Three-index conditions on a few orbitals: the H₅⁻ bipyramid at 1 Å, (6e, 5o)

The 5 protons form a trigonal bipyramid (apexes last), whose edges all have the length 1 Å. H is the Coulomb Hamiltonian of 6 electrons in all 5 orbitals of STO-6G, taken as natural orbitals of the lowest ¹A₁. This finite model is defined by its integrals in double precision, and its lower bounds say nothing about the continuum.

Orbitals (C2v labels; main atomic weights):
1 (a₁): σ; H1 1s 36%, H4/H5 1s 35%
2 (b₂): nonbonding; H4/H5 1s 100%
3 (a₁): σ*; H2/H3 1s 63%, H1 1s 36%
4 (b₁): σ*
5 (a₁): σ*; H4/H5 1s 64%, H1 1s 28%

The determinant Φ with occupations |22200⟩ lies at −1.5893 hartree. E is H's lowest singlet eigenvalue, in millihartree (mEh) from there, and −E will be called the correlation energy. On which orbitals must T1 and T2′ be imposed to mend the DQG lower bound?

Energy bounds are rounded outwards (lower ones down, upper ones up). The gaps and percentages that follow come from the printed numbers.

⟨H⟩ is linear in the one- and two-electron density matrices (the moments), so its minimum under conditions that every state obeys is a lower bound, here certified in interval arithmetic. The minimizing moments are called the optimum. With annihilators a, occupations n = a†a and their total N, ⟨B†B⟩ ≥ 0 for any linear combination B of monomials aa (D), a†a† (Q) or a†a (G). For aaa (T1) or a†aa (T2), the three-electron terms cancel in ⟨B†B + BB†⟩ ≥ 0. T2′ is ⟨B†B + CC†⟩ ≥ 0, where C is of type a†aa and B adds single annihilators to it. The moments are spin-invariant, and obey the sum rules ⟨X(N − 6)⟩ = ⟨XS_z⟩ = 0 for X = 1 or a†a.

Full CI (19 ¹A₁ functions) gives a state Ψ with the leading weights |22200⟩ 0.505, |22020⟩ 0.467, |20022⟩ 0.011, |20202⟩ 0.0095, |22002⟩ 0.0019, |12102⟩ 0.0018 and occupations 1.993, 1.958, 1.034, 0.962, 0.053. With such a weight, Φ may lie well above the Hartree–Fock determinant, which would make relative gaps look smaller. Another singlet has practically the same energy, so an optimum may resemble a mixture of states more than Ψ. Ψ proves E ≤ −175.556 and is numerically exact, so a lower bound's gap to that is its own slack. DQG gives E ≥ −195.7 in 0.05 s, a gap of 20.144 mEh, or 11% of the correlation energy.

Restricted to k orbitals, T1 and T2′ are matrices with one row for each operator, or k(2k² − k + 1) spin-adapted rows. The DQG optimum, with (uncertified) occupations 1.925, 1.909, 0.970, 0.996, 0.201, violates them by over 10⁻⁵ on 6 of the 10 pairs, 10 of the 10 triples and 5 of the 5 quadruples of orbitals. An eigenvalue is the least value of a condition's mean square over B with coefficients of norm 1. Each line below adds the conditions on one of the most violated sets to DQG, or on all sets of a size at once, as separate matrices.
orbitals | rows | lowest eigenvalue | E ≥ | DQG gap closed
{1,2} | 14 | −0.0091 | −195.28 | 2.1%
{3,5} | 14 | −0.0089 | −193.81 | 9.4%
{1,3,5} | 48 | −0.031 | −186.55 | 45%
{3,4,5} | 48 | −0.026 | −186.91 | 44%
{1,2,5} | 48 | −0.012 | −193.59 | 10%
{1,3,4,5} | 116 | −0.038 | −178.14 | 87%
{1,2,3,5} | 116 | −0.036 | −181.52 | 70%
{2,3,4,5} | 116 | −0.035 | −182.37 | 66%
{1,2,4,5} | 116 | −0.013 | −189.66 | 30%
all pairs | 140 | – | −192.20 | 17%
all triples | 480 | – | −180.52 | 75%
all quadruples | 580 | – | −177.99 | 88%

Now grow the best of those quadruples, 1 [σ] and 3, 4, 5 [σ*], by adding each time the orbital that exposes the lowest eigenvalue. The DQG optimum violates T1 on the set. For B = a₄↓a₄↑a₃↑ (braces are anticommutators), {B†, B} = n₃↑n₄↑n₄↓ + (1−n₃↑)(1−n₄↑)(1−n₄↓) = 1 − n₃↑ − n₄↑ − n₄↓ + n₃↑n₄↑ + n₃↑n₄↓ + n₄↑n₄↓ has the mean 0.004 in Ψ, but −0.006 in that optimum.
The DQG optimum violates T2′ on the set. Take B₁ = a†₃↓a₅↑a₃↑ and B₂ = a†₅↓a₅↑a₃↑.
rounded mean of | Ψ | DQG
{B₁†, B₁} = n₃↑(1−n₃↓)n₅↑ + (1−n₃↑)n₃↓(1−n₅↑) = n₃↓ − n₃↑n₃↓ + n₃↑n₅↑ − n₃↓n₅↑ | 0.001 | 0.161
{B₂†, B₂} = n₃↑n₅↑(1−n₅↓) + (1−n₃↑)(1−n₅↑)n₅↓ | 0.000 | 0.061
{B₁†, B₂} = −[n₃↑n₅↑ − (1−n₃↑)(1−n₅↑)]a†₅↓a₃↓ = (1 − n₃↑ − n₅↑)a†₅↓a₃↓ | 0.000 | 0.109
In the last column the cross term's size exceeds the Cauchy–Schwarz limit √(0.161×0.061) = 0.099. For B = B₁ − 2B₂, ⟨B†B + BB†⟩ = 0.161 + 4×0.061 − 4×0.109 = −0.031, against 0.001 in Ψ. With 116 rows on {1,3,4,5} (0.08 s), E ≥ −178.14: 87% of the DQG gap is closed.

Orbital 2 [nonbonding] comes last. With 230 rows on {1,2,3,4,5} (0.2 s), E ≥ −176.010: 98% of the DQG gap is closed, and 0.454 mEh (0.26% of the correlation energy) is left.

Leaving one orbital out loses part of the full gain, from DQG to T1 and T2′ on all orbitals:
orbital | occupation in Ψ | E ≥ | share of the full gain lost
1 [σ] | 1.993 | −182.37 | 32%
2 [nonbonding] | 1.958 | −178.14 | 11%
3 [σ*] | 1.034 | −189.66 | 69%
4 [σ*] | 0.962 | −181.52 | 28%
5 [σ*] | 0.053 | −191.33 | 78%

So 4 of the 5 orbitals, with 50% of the rows, bring 89% of what all 5 gain.